A Delsarte–Yudin test of the axes through a cyclic code of length 12 and dimension 6 over GF(2) as a ground state of 1/r on ℝP¹¹

N = 32 undirected axes in ℝ¹² act as classical particles. Two at an angle θ have the distance r = sin θ. The energy E sums 1/r over all 496 pairs, and E₀ is its minimum. The candidate is the axes through the sequences of length 12 over GF(2) that obey the linear recurrence with characteristic polynomial z⁶ + z⁵ + z⁴ + z² + z + 1, with each symbol replaced by ±1 and the whole vector normalized.

Bounds are rounded outwards (lower ones down, upper ones up). Unlike other decimals, differences from a bound (also as percentages) use its printed value.

Words that differ in w places have the inner product 1 − (1/6)w. The code is linear, and listing it gives each word's partners as 4 at w = 3, 3 at w = 4, 12 at w = 5, 24 at w = 6, 12 at w = 7, 3 at w = 8, 4 at w = 9, 1 at w = 12. Opposite points share an axis, so the counts at ± each inner product are added and halved.

With t = cos²θ, a pair has f(t) = 1/(1 − t)^(1/2). The zonal polynomials of ℝP¹¹ are P₁ = (12t − 1)/11, P₂ = (224t² − 84t + 3)/143, P₃ = (384t³ − 288t² + 48t − 1)/143, … Decimals are calculated from unrounded values, and then rounded.
t | partners n | f | P₁ | P₂ | P₃
0 | 12 | 1 | −1/11 | 3/143 | −1/143
1/36 | 12 | 1.0141851 | −2/33 | 68/11583 | 29/34749
1/9 | 3 | 1.0606602 | 1/33 | −289/11583 | 317/34749
1/4 | 4 | 1.1547005 | 2/11 | −4/143 | −1/143
So E/N = ½ Σ n f = 15.985502. The candidate's structure factors S_k = 1 + Σ n P_k are S₁ = 0, S₂ = 4384/3861, S₃ = 10720/11583, so it's a 1-design. Any configuration's S_k are sums of squares, and for h = Σ c_k P_k,
2E/N = 32c₀ − h(1) + Σ n (f − h) + Σ_(k≥1) c_k S_k.
A bound needs h ≤ f and c₁, c₂, … ≥ 0.

Interpolating f at its own 0, 1/36, 1/36, 1/9, 1/9, 1/4, 1/4 gives Newton coefficients 1, 0.5106638, 0.39301586, 0.36380449, 0.35542993, 0.4178533, 0.50343695, and h = 1.0511198 + 0.6657315 P₁ + 0.56589448 P₂ + 0.44670374 P₃ + 0.27273387 P₄ + 0.10729018 P₅ + 0.01984987 P₆. It proves E₀/N ≥ 15.2532, and misses the candidate by (c₂S₂ + c₃S₃ + c₄S₄ + c₅S₅ + c₆S₆)/2 ≈ 0.732.

With S₁ = 0 the 31 partners have the mean t = 5/93, so Jensen's inequality suggests a tangent there. At t = 5/93, f = 1.0280166 and f′ = 0.54321333, so the tangent is h = 1.0440794 + 0.49794555 P₁. The slack f − h = (t − 5/93)² f⁽²⁾(ξ)/2 is nonnegative, like every derivative of f. Hence E₀/N ≥ (32c₀ − h(1))/2 ≈ (32 × 1.0440794 − 1.542025)/2, and
15.9342 ≤ E₀/N ≤ 15.9856.

These bounds differ by 0.0514, which is 17% of the 0.308 saved over random positions. Of the slack, 13.9% comes from t = 0, 3.3% from t = 1/36, 4.4% from t = 1/9 and 78.4% from t = 1/4. The candidate is not a ground state: numerical descent reaches a verified E/N ≤ 15.9367, which is below the candidate's E/N by 0.0488, or 95% of the gap. So 15.9342 ≤ E₀/N ≤ 15.9367.